A particle in a polyiamond of 40 triangles

·· ·· ·· ·· ·· ▲A ▼B ·· ·· ··
·· ▼C ▲D ▼E ▲F ▼G ▲H ·· ·· ··
·· ▲I ▼J ▲K ▼L ▲M ▼N ▲O ▼P ▲Q
▲R ▼S ▲T ▼U ▲V ▼W ▲X ▼Y ▲Z ▼a
·· ▲b ▼c ▲d ▼e ▲f ▼g ▲h ▼i ··
·· ·· ▲j ▼k ▲l ▼m ▲n ·· ·· ··

These equilateral triangles of side 1 are joined along their common edges. Bound the lowest eigenvalue λ₁ of the continuum −∇² with hard walls. Which corners limit the accuracy?

Bounds are rounded outwards (lower ones down, upper ones up), and the tabulated levels μ are rounded down. Gaps come from the printed bounds.

The area is 10√3, so Faber–Krahn gives λ₁ ≥ 1.048. Along the three lattice directions, chord lengths ℓ are at most (5, 5, 5) in K, U and V; (5, 5, 4) in L, M, N, T, W and e; (5, 4, 4) in O, X, Y, c, d and f. Each chord costs at least π²/ℓ², |∇ψ|² is 2/3 of the three squared derivatives' sum, and no triangle, listed or not, has a smaller Σ1/ℓ² than the first, so λ₁ ≥ (2π²/3)(1/25 + 1/25 + 1/25) ≥ 0.7895.

Crouzeix–Raviart functions are linear on each triangle and match only at edge midpoints. Their lowest level μ obeys μu = 16u − 4s, where s sums u over the other edges of an edge's two triangles. By Collatz–Wielandt, the largest s/u for any positive u on the 49 inner edges bounds μ from below:

edge | u | s | s/u ≤
AB | 6 | 19 | 3.167
AG | 19 | 6 + 37 + 26 = 69 | 3.632
CD | 16 | 23 + 36 = 59 | 3.688
DE | 23 | 16 + 36 + 33 = 85 | 3.696
DJ | 36 | 16 + 23 + 34 + 61 = 134 | 3.723
EF | 33 | 23 + 37 + 60 = 120 | 3.637
FG | 37 | 19 + 33 + 60 + 26 = 138 | 3.730
FL | 60 | 33 + 37 + 75 + 78 = 223 | 3.717
GH | 26 | 19 + 37 + 40 = 96 | 3.693
HN | 40 | 26 + 69 + 52 = 147 | 3.675
IJ | 34 | 36 + 28 + 61 = 125 | 3.677
IS | 28 | 34 + 21 + 48 = 103 | 3.679
JK | 61 | 36 + 34 + 75 + 80 = 225 | 3.689
KL | 75 | 60 + 61 + 80 + 78 = 279 | 3.720
KU | 80 | 61 + 75 + 73 + 89 = 298 | 3.725
LM | 78 | 60 + 75 + 69 + 87 = 291 | 3.731
MN | 69 | 40 + 78 + 87 + 52 = 257 | 3.725
MW | 87 | 78 + 69 + 93 + 84 = 324 | 3.725
NO | 52 | 40 + 69 + 31 + 52 = 192 | 3.693
OP | 31 | 52 + 52 + 11 = 115 | 3.710
OY | 52 | 52 + 31 + 66 + 43 = 192 | 3.693
PQ | 11 | 31 + 9 = 40 | 3.637
Qa | 9 | 11 + 20 = 31 | 3.445
RS | 21 | 28 + 48 = 76 | 3.620
ST | 48 | 28 + 21 + 73 + 55 = 177 | 3.688
TU | 73 | 80 + 48 + 55 + 89 = 272 | 3.727
Tc | 55 | 48 + 73 + 29 + 53 = 203 | 3.691
UV | 89 | 80 + 73 + 93 + 86 = 332 | 3.731
VW | 93 | 87 + 89 + 86 + 84 = 346 | 3.721
Ve | 86 | 89 + 93 + 68 + 70 = 320 | 3.721
WX | 84 | 87 + 93 + 66 + 67 = 313 | 3.727
XY | 66 | 52 + 84 + 67 + 43 = 246 | 3.728
Xg | 67 | 84 + 66 + 60 + 39 = 249 | 3.717
YZ | 43 | 52 + 66 + 20 + 22 = 160 | 3.721
Za | 20 | 9 + 43 + 22 = 74 | 3.700
Zi | 22 | 43 + 20 + 17 = 80 | 3.637
bc | 29 | 55 + 53 = 108 | 3.725
cd | 53 | 55 + 29 + 68 + 44 = 196 | 3.699
de | 68 | 86 + 53 + 44 + 70 = 253 | 3.721
dk | 44 | 53 + 68 + 19 + 24 = 164 | 3.728
ef | 70 | 86 + 68 + 60 + 47 = 261 | 3.729
fg | 60 | 67 + 70 + 47 + 39 = 223 | 3.717
fm | 47 | 70 + 60 + 25 + 20 = 175 | 3.724
gh | 39 | 67 + 60 + 17 = 144 | 3.693
hi | 17 | 22 + 39 = 61 | 3.589
jk | 19 | 44 + 24 = 68 | 3.579
kl | 24 | 44 + 19 + 25 = 88 | 3.667
lm | 25 | 47 + 24 + 20 = 91 | 3.640
mn | 20 | 47 + 25 = 72 | 3.600

So μ ≥ 16 − 4×97/26 = 14/13, from LM. Liu's bound 1/λ₁ ≤ 1/μ + (0.1893h)² allows for what such functions miss on triangles of side h. With h = 1 it gives λ₁ ≥ 1.036. From above, take a continuous piecewise linear ψ with these values on the lattice with h = 1/2, where dots lie on the wall:

                         ·   ·   ·
                       ·   0   ·
     ·   ·   ·   ·   ·   2   ·
       ·   2   5   6   7   5   ·
         ·   7  11  13  12   8   ·   ·   ·
       ·   6  12  16  17  15  10   5   3   ·
     ·   5  11  17  20  19  16  11   6   2   ·
   ·   2   7  14  19  20  18  14   9   4   ·
 ·   ·   ·   9  14  17  17  14  10   5   ·
       ·   3   8  12  13  11   7   4   ·
     ·   ·   ·   6   8   7   ·   ·   ·
           ·   2   4   4   2   ·
         ·   ·   ·   ·   ·   ·   ·

With Σψ² = 6951 and Σψψ′ = 19090 over neighbouring pairs, λ₁ ≤ 32(20853 − 19090)/(20853 + 19090) ≤ 1.413. On finer meshes, the same two methods give:

h | edges | μ | lower | upper | gap/upper | time
1/2 | 218 | 1.245 | 1.231 | 1.403 | 12% | 20 ms
1/4 | 916 | 1.286 | 1.282 | 1.345 | 4.7% | 30 ms
1/8 | 3752 | 1.302 | 1.301 | 1.326 | 1.9% | 90 ms
1/16 | 15184 | 1.30866 | 1.3084 | 1.3180 | 0.73% | 1.1 s (also bounding λ₂ to λ₅)

The finest mesh also proves λ₂ ≥ ρ = 3.1. For a normalized trial state u of energy Λ < ρ and a field σ with div σ = −Λu, let η² = ∫|σ − ∇u|². Lehmann–Goerisch gives 1/λ₁ ≤ 1/Λ + ρη²/(Λ²(ρ − Λ)).

degree | triangles | η² | lower | upper Λ | gap/upper | time
2 | 160 | 0.018 | 1.295 | 1.326 | 2.3% | 20 ms
4 | 160 | 0.00445 | 1.3082 | 1.31592 | 0.59% | 30 ms
2 | 300, graded | 0.0024 | 1.3111 | 1.3153 | 0.32% | 30 ms
4 | 440, graded | 2.1×10⁻⁵ | 1.313129 | 1.313166 | 0.0028% | 80 ms

At a corner of angle θ, ψ grows as r to the power 180°/θ. With degree 4 and no grading, the small triangles that touch singular corners hold these shares of η²:

corner shared by | angle | exponent | share
fghmn | 300° | 3/5 | 36.8%
RSTbc | 300° | 3/5 | 27.2%
bcdjk | 300° | 3/5 | 22.8%
HNOP | 240° | 3/4 | 6.3%
AEFG | 240° | 3/4 | 2.9%
CDIJ | 240° | 3/4 | 2.8%
ABGH | 240° | 3/4 | 0.7%
the other four together | – | – | 0.1%

The rest of the mesh holds 0.4%.